A Delsarte–Yudin test of orthogonal simplices with 4 and 4 vertices as a ground state of 1/r² on S⁵

N = 8 classical particles lie on the unit sphere in ℝ⁶, and r is the chord between two. The energy E sums 1/r² over all 28 pairs, and E₀ is its minimum. The candidate is the vertices of regular simplices of 4 and 4 points, centred at 0 in mutually orthogonal subspaces.

Bounds are rounded outwards (lower ones down, upper ones up). Unlike other decimals, differences from a bound (also as percentages) use its printed value.

The simplices contain 12 pairs with inner product −1/3, and the other 16 pairs are orthogonal.

With t = x·y = 1 − r²/2, a pair has f(t) = 1/(2 − 2t). The zonal polynomials of S⁵ are P₁ = t, P₂ = (6t² − 1)/5, P₃ = (8t³ − 3t)/5, … Decimals are calculated from unrounded values, and then rounded.
t | partners n | f | P₂ | P₃
−1/3 | 3 | 3/8 | −1/15 | 19/135
0 | 4 | 1/2 | −1/5 | 0
So E/N = ½ Σ n f = 25/16. The candidate's structure factors S_k = 1 + Σ n P_k are S₁ = 0, S₂ = 0, S₃ = 64/45, so it's a 2-design. Any configuration's S_k are sums of squares, and for h = Σ c_k P_k,
2E/N = 8c₀ − h(1) + Σ n (f − h) + Σ_(k≥1) c_k S_k.
A bound needs h ≤ f and c₁, c₂, … ≥ 0.

Interpolating f at its own −1/3, −1/3, 0, 0 gives Newton coefficients 3/8, 9/32, 9/32, 9/32, and h = 37/64 + (155/256) P₁ + (25/64) P₂ + (45/256) P₃. It proves E₀/N ≥ 1.4375, and misses the candidate by (c₃S₃)/2 ≈ 0.125.

In an ideal 2-design, the 7 partners would have Σt = −1, Σt² = 1/3. Radau quadrature puts them at −1 and the root of 9t + 1, with weights 0.25, 6.75. The divided differences of f at −1, −1/9, −1/9 are
order 0: 1/4, 9/20, 9/20
order 1: 9/40, 81/200
order 2: 81/400
Newton's products expand as
t + 1 = 1 + P₁
(t + 1)(t + 1/9) = 5/18 + (10/9) P₁ + (5/6) P₂
So h = 17/32 + (9/20) P₁ + (27/160) P₂. The slack f − h = (81/400)(t + 1)(t + 1/9)²/(1 − t) is nonnegative on [−1, 1). Hence E₀/N ≥ (8c₀ − h(1))/2 = (8 × 17/32 − 23/20)/2, and
1.5500 ≤ E₀/N ≤ 1.5625.

These bounds differ by 0.0125, which is 1.6% of the 0.771 saved over random positions. Of the slack, 60.0% comes from t = −1/3 and 40.0% from t = 0. The best of 100 numerical descents has the candidate's energy, to 0.01% of the gap, so its optimality is left open here.

Lower degrees give 1.531 (degree 1, contacts at −0.143).